Free energy of a lattice gas with plaquette interactions

Each site of the infinite square lattice is empty (0) or occupied (1). Every 2×2 block has Boltzmann weight 1 with no particle, one particle, just a diagonal pair or three particles; 2 with just an adjacent pair; and is otherwise forbidden. Bound κ = lim Z^(1/N), where Z sums these weights on a rectangle of N sites with free boundaries. The free energy per site is −kT ln κ.

Bounds are rounded outwards (lower ones down, upper ones up), and the gaps between them come from the printed numbers.

Let λₙ and μₙ be the growth factors of Z per row on an open strip and on a cylinder, with rows of n sites. Building Z column by column instead uses a matrix S that is symmetric, because the weights are mirror symmetric. Rayleigh's principle for S, with half of a strip as trial vector, gives κ^(n−m) ≥ λₙ/λₘ for odd m < n, and tr Sⁿ gives κⁿ ≤ μₙ for even n (Calkin–Wilf).

Each growth factor is the top eigenvalue of a transfer matrix T. Rows equivalent under spatial symmetry form one class. Entry (i, j) sums the weights of all rows of class j that can follow one of class i. Rows that are forbidden, or that nothing can follow, are left out.

Strip of 1, on 0, 1: T = [1 1; 1 1], so λ₁ = 2.
Strip of 2, on 00, 01, 11: T = [1 2 2; 1 3 1; 2 2 0] has the characteristic factor x³ − 4x² − 5x + 6, so λ₂ ≈ 4.7831.
Cylinder of 2, joined both ways round, on 00, 01, 11: T = [1 2 4; 1 5 1; 4 2 0] has the characteristic factor x³ − 6x² − 15x + 66, so μ₂ ≈ 6.7763.
Strip of 3, on 000, 001, 010, 011, 101, 111: T = [1 2 1 4 1 4; 1 3 1 3 2 2; 1 2 4 4 1 1; 2 3 2 1 1 0; 1 4 1 2 4 1; 4 4 1 0 1 0] maps (21, 20, 22, 16, 23, 18) to (242, 233, 254, 185, 265, 209), so 265/23 ≤ λ₃ ≤ 233/20. Numerically, λ₃ ≈ 11.575.
Cylinder of 3, on 000, 001, 011, 111: T = [1 3 6 8; 1 6 6 2; 2 6 2 0; 8 6 0 0] maps (32, 25, 18, 29) to (447, 348, 250, 406), so 250/18 ≤ μ₃ ≤ 406/29. Numerically, μ₃ ≈ 13.939.
Strip of 4, on 0000, 0001, 0010, 0011, 0101, 0110, 0111, 1001, 1011, 1111: T = [1 2 2 4 2 2 8 1 4 8; 1 3 2 3 3 2 6 2 5 4; 1 2 5 4 5 2 5 1 4 2; 2 3 4 4 3 1 2 1 2 0; 1 3 5 3 9 2 3 2 5 1; 2 4 4 2 4 0 0 2 2 0; 4 6 5 2 3 0 0 2 1 0; 1 4 2 2 4 2 4 4 4 2; 2 5 4 2 5 1 1 2 1 0; 8 8 4 0 2 0 0 2 0 0] maps (30, 28, 29, 21, 33, 20, 23, 27, 23, 25) to (837, 781, 804, 582, 922, 562, 651, 756, 643, 700), so 582/21 ≤ λ₄ ≤ 651/23. Numerically, λ₄ ≈ 27.930.
Cylinder of 4, on 0000, 0001, 0011, 0101, 0111, 1111: T = [1 4 8 2 16 16; 1 7 8 5 13 4; 2 8 6 4 4 0; 1 10 8 17 10 1; 4 13 4 5 1 0; 16 16 0 2 0 0] maps (43, 35, 23, 49, 28, 38) to (1521, 1233, 812, 1728, 992, 1346), so 1233/35 ≤ μ₄ ≤ 992/28. Numerically, μ₄ ≈ 35.311.
Cylinder of 6, on 000000, 000001, 000011, 000101, 000111, 001001, 001011, 001111, 010101, 010111, 011011, 011111, 111111: T = [1 6 12 6 24 3 24 48 2 24 12 96 64; 1 9 12 12 21 6 36 36 5 33 12 60 16; 2 12 14 12 20 6 28 24 4 20 4 16 0; 1 12 12 27 18 9 48 24 17 42 12 33 4; 4 21 20 18 24 9 28 16 5 12 1 4 0; 1 12 12 18 18 18 48 24 8 24 12 24 4; 2 18 14 24 14 12 31 9 10 14 4 4 0; 8 36 24 24 16 12 18 4 4 4 0 0 0; 1 15 12 51 15 12 60 12 65 51 12 15 1; 4 33 20 42 12 12 28 4 17 9 1 1 0; 4 24 8 24 2 12 16 0 8 2 2 0 0; 16 60 16 33 4 12 8 0 5 1 0 0 0; 64 96 0 24 0 12 0 0 2 0 0 0 0] maps (37, 29, 18, 31, 19, 25, 19, 19, 44, 24, 14, 22, 31) to (7440, 5799, 3628, 6147, 3802, 5067, 3838, 3810, 8835, 4903, 2802, 4415, 6284), so 6147/31 ≤ μ₆ ≤ 4903/24. Numerically, μ₆ ≈ 200.89.

Each eigenvalue lies between a Rayleigh quotient and the largest ratio (Tv)ᵢ/vᵢ of a positive vector (Collatz–Wielandt), and what follows uses those enclosures unrounded, or the exact values. The table skips some odd n, takes the best m, and gives the least gap so far in ln κ over the estimated entropy, Δ ≈ 0.58 per site.
n | m | κ ≥ | κ ≤ | gap/Δ | time
2 | 1 | 2.3915 | 2.6032 | 15% | <0.01 s
3 | 1 | 2.4057 | – | 14% | <0.01 s
4 | 3 | 2.4128 | 2.4377 | 1.8% | <0.01 s
5 | 3 | 2.4155 | – | 1.6% | <0.01 s
6 | 3 | 2.4154 | 2.4201 | 0.33% | <0.01 s
8 | 5 | 2.4161 | 2.4172 | 0.078% | <0.01 s
10 | 7 | 2.41630 | 2.41659 | 0.021% | 0.01 s
12 | 9 | 2.416367 | 2.416451 | 0.0060% | 0.04 s
14 | 11 | 2.416390 | 2.416417 | 0.0019% | 0.2 s
15 | 13 | 2.4163998 | – | 0.0012% | 0.2 s
16 | 13 | 2.4163989 | 2.4164070 | 0.00051% | 0.6 s

Parity matters here: λ₃/λ₂ = 2.4201 exceeds κ and μ₃^(1/3) = 2.4066 is below κ.

Altogether 2.4163998 ≤ κ ≤ 2.4164070, so 0.8822787 ≤ ln κ ≤ 0.8822818. With all weights raised to the powers 1 ∓ 0.005, μ₁₆ gives κ ≤ 2.4127273 and κ ≤ 2.4201039. As ln κ is convex in that power, chords to κ ≥ 2.4163998 bound its slope, the mean log weight per site: 0.3041 ≤ ⟨ln w⟩ ≤ 0.3064. So the entropy has 0.5758 ≤ ln κ − ⟨ln w⟩ ≤ 0.5782.